Keeping one direction of a positive remainder for a well between two plateaus

(a) A particle on the line has H = −d²/dx² + V with V = 8 tanh⁴x − (1/2) tanh²x − (1/4) tanh x (ħ²/2m = 1). E₀ is its lowest energy. Compare V with a solvable potential, then improve that bound by the Cauchy–Schwarz inequality.
(b) As in (a), with V = 8 tanh⁴x − (1/2) tanh²x − tanh x.
(c) As in (a), with V = 8 tanh⁴x − (1/2) tanh²x − 2 tanh x.

Bounds are rounded outwards (lower ones down, upper ones up). Percentages come from the rounded numbers as printed.

(a) Put t = tanh x ∈ (−1, 1), so that t′ = 1 − t² and V = 8t⁴ − t²/2 − t/4, which tends to 31/4 on the left and 29/4 on the right.

With the Rosen–Morse potential V₀ = 6t², H₀ has levels eₙ = 6 − (2 − n)² while 2 − n > 0, and a continuum from 6. It has φ = sech²x at energy e₀ = 2 and a gap Δ = 3 above it. The remainder P = V − V₀ + 3/2 is nonnegative,
  V − V₀ + 3/2 = 8t⁴ − 13t²/2 − t/4 + 3/2 = 8(t² − 5/12)² + (1/6)(t − 3/4)² + 5/288 ≥ 0
and dropping it gives E₀ ≥ 2 − 3/2 = 1/2.

Keep instead P ≥ |Pφ⟩⟨Pφ|/⟨P⟩ and H₀ ≥ e₀ + Δ(1 − |φ⟩⟨φ|). Their sum exceeds e₀ by at least the lower eigenvalue δ of a 2 × 2 matrix on the span of φ and Pφ, with trace Δ + ⟨P²⟩/⟨P⟩ and determinant Δ⟨P⟩. Averaging over the normalized φ², (n + 4)⟨tⁿ⁺¹⟩ = n⟨tⁿ⁻¹⟩, so ⟨t⟩ = 0, ⟨t²⟩ = 1/5, ⟨t³⟩ = 0, ⟨t⁴⟩ = 3/35, ⟨t⁵⟩ = 0, ⟨t⁶⟩ = 1/21 and ⟨t⁸⟩ = 1/33. Then
  ⟨P⟩ = ⟨8t⁴ − 13t²/2 − t/4 + 3/2⟩ = 24/35 − 13/10 + 3/2 = 31/35
  ⟨P²⟩ = ⟨64t⁸ − 104t⁶ − 4t⁵ + 265t⁴/4 + 13t³/4 − 311t²/16 − 3t/4 + 9/4⟩ = 64/33 − 104/21 + 159/28 − 311/80 + 9/4 = 6333/6160
  trace = 3 + (6333/6160)/(31/35) = 22701/5456 and determinant = 93/35
so E₀ ≥ 1/2 + δ = 1/2 + 22701/10912 − √((22701/10912)² − 93/35) > 1.287. From above, φ itself gives E₀ ≤ 1/2 + 31/35 = 97/70 < 1.386.

So 1.287 ≤ E₀ ≤ 1.386, a gap of 6.9% of the zero-point energy (1.43). Numerically (uncertified) E₀ ≈ 1.3643. On the same scale the lower bounds 0.500 and 1.287 miss it by 60% and 5.4%, and the upper by 1.5%. The projection recovers 91% of what dropping P lost.

(b) Put t = tanh x ∈ (−1, 1), so that t′ = 1 − t² and V = 8t⁴ − t²/2 − t, which tends to 17/2 on the left and 13/2 on the right.

With the Rosen–Morse potential V₀ = 6t² − t, H₀ has levels eₙ = 6 − (2 − n)² − (1/4)/(2 − n)² while 2 − n > √2/2, and a continuum from 5. It has φ = e^(x/4) sech²x at energy e₀ = 31/16 and a gap Δ = 45/16 above it. The remainder P = V − V₀ + 4/3 is nonnegative,
  V − V₀ + 4/3 = 8t⁴ − 13t²/2 + 4/3 = 8(t² − 13/32)² + 5/384 ≥ 0
and dropping it gives E₀ ≥ 31/16 − 4/3 = 29/48.

Averaging over the normalized φ², (n + 4)⟨tⁿ⁺¹⟩ = n⟨tⁿ⁻¹⟩ + (1/2)⟨tⁿ⟩, so ⟨t²⟩ = 17/80, ⟨t⁴⟩ = 61/640, ⟨t⁶⟩ = 225/4096 and ⟨t⁸⟩ = 5907/163840. Then
  ⟨P⟩ = ⟨8t⁴ − 13t²/2 + 4/3⟩ = 61/80 − 221/160 + 4/3 = 343/480
  ⟨P²⟩ = ⟨64t⁸ − 104t⁶ + 763t⁴/12 − 52t²/3 + 16/9⟩ = 5907/2560 − 2925/512 + 46543/7680 − 221/60 + 16/9 = 17263/23040
  trace = 45/16 + (17263/23040)/(343/480) = 3973/1029 and determinant = 1029/512
so E₀ ≥ 29/48 + δ = 29/48 + 3973/2058 − √((3973/2058)² − 1029/512) > 1.224. From above, φ itself gives E₀ ≤ 29/48 + 343/480 = 211/160 < 1.319.

So 1.224 ≤ E₀ ≤ 1.319, a gap of 6.0% of the zero-point energy (1.59). Numerically (uncertified) E₀ ≈ 1.2999. On the same scale the lower bounds 0.604 and 1.224 miss it by 44% and 4.8%, and the upper by 1.2%. The projection recovers 89% of what dropping P lost.

(c) Put t = tanh x ∈ (−1, 1), so that t′ = 1 − t² and V = 8t⁴ − t²/2 − 2t, which tends to 19/2 on the left and 11/2 on the right.

With the Rosen–Morse potential V₀ = 6t² − 2t, H₀ has levels eₙ = 6 − (2 − n)² − 1/(2 − n)² while 2 − n > 1, and a continuum from 4. It has φ = e^(x/2) sech²x at energy e₀ = 7/4 and a gap Δ = 9/4 above it. The remainder P = V − V₀ + 4/3 is nonnegative,
  V − V₀ + 4/3 = 8t⁴ − 13t²/2 + 4/3 = 8(t² − 13/32)² + 5/384 ≥ 0
and dropping it gives E₀ ≥ 7/4 − 4/3 = 5/12.

Averaging over the normalized φ², (n + 4)⟨tⁿ⁺¹⟩ = n⟨tⁿ⁻¹⟩ + ⟨tⁿ⟩, so ⟨t²⟩ = 1/4, ⟨t⁴⟩ = 1/8, ⟨t⁶⟩ = 5/64 and ⟨t⁸⟩ = 7/128. Then
  ⟨P⟩ = ⟨8t⁴ − 13t²/2 + 4/3⟩ = 1 − 13/8 + 4/3 = 17/24
  ⟨P²⟩ = ⟨64t⁸ − 104t⁶ + 763t⁴/12 − 52t²/3 + 16/9⟩ = 7/2 − 65/8 + 763/96 − 13/3 + 16/9 = 221/288
  trace = 9/4 + (221/288)/(17/24) = 10/3 and determinant = 51/32
so E₀ ≥ 5/12 + δ = 5/12 + 5/3 − √((5/3)² − 51/32) = 25/12 − √682/24 > 0.995. From above, φ itself gives E₀ ≤ 5/12 + 17/24 = 9/8 = 1.125.

So 0.995 ≤ E₀ ≤ 1.125, a gap of 7.3% of the zero-point energy (1.78). Numerically (uncertified) E₀ ≈ 1.0996. On the same scale the lower bounds 0.416 and 0.995 miss it by 38% and 5.9%, and the upper by 1.4%. The projection recovers 85% of what dropping P lost.